Gap of an XYZ ferromagnet at its factorizing field on the diamond lattice

Spins ½ sit on the diamond lattice (each site has 4 neighbours). H sums a term h over the bonds: P + 3Q, where P projects on |↑↑⟩ − 3|↓↓⟩ and Q on the singlet. Bound the least nonzero level Δ in the limit of large tori.

All bounds are rounded outwards (lower ones down, upper ones up). The percentage width comes from the printed bounds.

In Pauli matrices, h = 1 − (9/10)XX′ − (3/5)YY′ − (1/2)ZZ′ − (1/5)(Z + Z′). The two uniform products of |↑⟩ ± (√3/3)|↓⟩ have zero energy, and overlap by 1/2 per site.

Upper bounds. Call one ground state's spin 0 and the orthogonal spin 1. Then h gives 01 the energy 9/5 and 11 the energy 2/5, with amplitude −6/5 for 01 ↔ 10 and −√3/5 for 01 ↔ 11. Waves of a few flips become orthogonal to both ground states on large tori. One flip spread evenly over all sites costs 4 × 3/5 = 12/5. The normalized uniform waves of one flip and two on bonds have the matrix [[12/5,−2√6/5], [−2√6/5,56/5]], whose lowest level gives Δ ≤ 2.30. Bloch waves of all configurations within 1, 2, 3, 4 moves of one flip (6, 30, 178, 1120 per cell, 0.3 s) give 2.30, 2.27, 2.27, 2.26, and 97.4% of the best one's weight is on single flips.

Lower bounds come from H² ≥ γH. In H², products of disjoint bonds are ≥ 0, and adjacent ones obey {h,h′} ≥ −c(h + h′), with c set by the worse parity sector of three spins:
on ↓↑↑, ↑↓↑, ↑↑↓, ↓↓↓: h + h′ = [[16,−15,0,−3], [−15,30,−15,0], [0,−15,16,−3], [−3,0,−3,18]]/10, {h,h′} = [[15,−120,117,−36], [−120,225,−120,45], [117,−120,15,−36], [−36,45,−36,81]]/50, c = 51/40
Also h ≤ h² ≤ 3h. So each bond is left with γ = 1 − 6 × 1.275 ≈ −6.7, which proves nothing.

Knabe's argument squares the star of bonds at each site, which counts each adjacent pair once and each h² twice. The star of 4 has gap ≥ 0.673 (a root of 25x⁴ − 480x³ + 2858x² − 5244x + 2376). Then each bond is left with γ = 0.673 + 0.673 − 3 ≈ −1.7, which proves nothing.
The hexagons of bonds have gap ≥ 0.799. Square each instead, with weight 1/2 so that no product is overcounted, correct the count of h², and pay c for the adjacent pairs left over. Then each bond is left with γ = 3 × 0.799 − 6 ≈ −3.6, which proves nothing.

A semidefinite program instead splits H² − γH, sharing out its nearby products and each P and Q among clusters so that every cluster's operator is ≥ 0:
clusters added | shapes so far | unknown weights | Δ ≥ | seconds
three connected sites | 1 | 2 | fails (≈ −4.8) | 0.01
a site with its neighbours and all their mutual bonds | 2 | 5 | 0.144 | 0.04
loops of 6 sites | 3 | 10 | 0.837 | 0.07
all connected sets of 4 | 6 | 25 | 0.837 | 0.1
all connected sets of 5 | 12 | 87 | 0.837 | 0.2
Without the products of disjoint bonds, the last row would give 0.143.

So 0.837 ≤ Δ ≤ 2.26, a width of 63% of the upper bound.